The second gap of the optical superlattice −cos 2x + 3 cos 4x + 3 cos 6x

An atom on the infinite line has H = −d²/dx² + V with V = −cos 2x + 3 cos 4x + 3 cos 6x, of period π, in recoil units. Bound the gap between bands 2 and 3.

Bounds are rounded outwards (lower ones down, upper ones up). Percentages, and bounds on the gap for this V, come from the printed numbers.

V is even, so by Floquet theory gap n lies between the levels aₙ and bₙ that grow out of cos nx and sin nx. Here they are a₂ and b₂, of period π. Subdividing the period proves V ≥ v = −5.28, against −7 from the amplitudes alone.

a₂ is the second level among 1, cos 2x, cos 4x, …, where
V × 1 = −cos 2x + 3 cos 4x + 3 cos 6x
V cos 2x = −0.5 + 1.5 cos 2x + cos 4x + 1.5 cos 6x + 1.5 cos 8x
V cos 4x = 1.5 + cos 2x − 0.5 cos 6x + 1.5 cos 8x + 1.5 cos 10x
Twice the mean of f(H − E)g, for f and g up to cos 4x, is the matrix

  [−2E, −1, 3]
  [−1, 5.5 − E, 1]
  [3, 1, 16 − E]

At E = 5.55 its pivots in Gaussian elimination (exact in sign) are −11.1, 0.0401 and −2.02. As two are negative, min–max gives a₂ < 5.55. On the omitted waves H − E ≥ q² + v − E, where q ≥ 6 is the wave number. So the Schur complement is at least the matrix minus Σ uuᵀ/(q² + v − E), with u each wave's column of couplings. For the lower bound take E = 5.45:

omitted | u | denominator
cos 6x | (3, 1.5, −0.5) | 36 − 5.28 − 5.45 = 25.27
cos 8x | (0, 1.5, 1.5) | 64 − 5.28 − 5.45 = 53.27
cos 10x | (0, 0, 1.5) | 100 − 5.28 − 5.45 = 89.27

The entries that change are
(1, 1): −10.9 − 9/25.27 ≈ −11.25615
(1, 2): −1 − 4.5/25.27 ≈ −1.17808
(1, 3): 3 + 1.5/25.27 ≈ 3.05936
(2, 2): 0.05 − 2.25/25.27 − 2.25/53.27 ≈ −0.08128
(2, 3): 1 + 0.75/25.27 − 2.25/53.27 ≈ 0.98744
(3, 3): 10.55 − 0.25/25.27 − 2.25/53.27 − 2.25/89.27 ≈ 10.47266

The pivots become −11.3, 0.0420 and 0.709. As only one is negative, a₂ ≥ 5.45.

b₂ is the lowest level among sin 2x, sin 4x, sin 6x, …, where
V sin 2x = −1.5 sin 2x − 2 sin 4x + 1.5 sin 6x + 1.5 sin 8x
V sin 4x = −2 sin 2x − 0.5 sin 6x + 1.5 sin 8x + 1.5 sin 10x
V sin 6x = 1.5 sin 2x − 0.5 sin 4x − 0.5 sin 8x + 1.5 sin 10x + 1.5 sin 12x
Up to sin 6x the matrix is

  [2.5 − E, −2, 1.5]
  [−2, 16 − E, −0.5]
  [1.5, −0.5, 36 − E]

At E = 2.16 its pivots are 0.340, 2.08 and −6.16. As one is negative, b₂ < 2.16. For the lower bound take E = 2.09:

omitted | u | denominator
sin 8x | (1.5, 1.5, −0.5) | 64 − 5.28 − 2.09 = 56.63
sin 10x | (0, 1.5, 1.5) | 100 − 5.28 − 2.09 = 92.63
sin 12x | (0, 0, 1.5) | 144 − 5.28 − 2.09 = 136.63

The entries that change are
(1, 1): 0.41 − 2.25/56.63 ≈ 0.37027
(1, 2): −2 − 2.25/56.63 ≈ −2.03973
(1, 3): 1.5 + 0.75/56.63 ≈ 1.51324
(2, 2): 13.91 − 2.25/56.63 − 2.25/92.63 ≈ 13.84598
(2, 3): −0.5 + 0.75/56.63 − 2.25/92.63 ≈ −0.51105
(3, 3): 33.91 − 0.25/56.63 − 2.25/92.63 − 2.25/136.63 ≈ 33.86483

The pivots become 0.370, 2.61 and 4.22. As none is negative, b₂ ≥ 2.09.

So 3.29 ≤ a₂ − b₂ ≤ 3.46. With other numbers of waves in each sector:

waves | b₂ | a₂ | uncertainty/gap | time
2 | [2.08, 2.21] | [5.41, 5.59] | 9.2% | 2 ms
3 | [2.098, 2.151] | [5.452, 5.543] | 4.3% | 2 ms
4 | [2.10283, 2.10323] | [5.460, 5.498] | 1.1% | 2 ms
5 | [2.102849, 2.102939] | [5.46378, 5.46406] | 0.011% | 2 ms
6 | [2.102852, 2.102863] | [5.463794, 5.463868] | 0.0025% | 2 ms
7 | [2.10285252, 2.10285254] | [5.4637973, 5.4638038] | 0.00019% | 2 ms

The gap therefore lies in [3.36094476, 3.36095128].

Perturbatively, a₂ − b₂ is about twice the amplitude for scattering from wave number −2 to 2. Keeping only forward steps:
−2 → 0 → 2: (−0.5)×(−0.5)/4 ≈ 0.0625
−2 → 2: 1.5
Twice their sum is about 3.13, which is 0.931 times the true value.

Changing one amplitude:

amplitude of cos 6x | a₂ − b₂
−3 | [2.73, 2.74]
0 | [3.05, 3.06]
1.5 | [3.20, 3.21]
3 | [3.36, 3.37]
6 | [3.62, 3.63]
9 | [3.85, 3.86]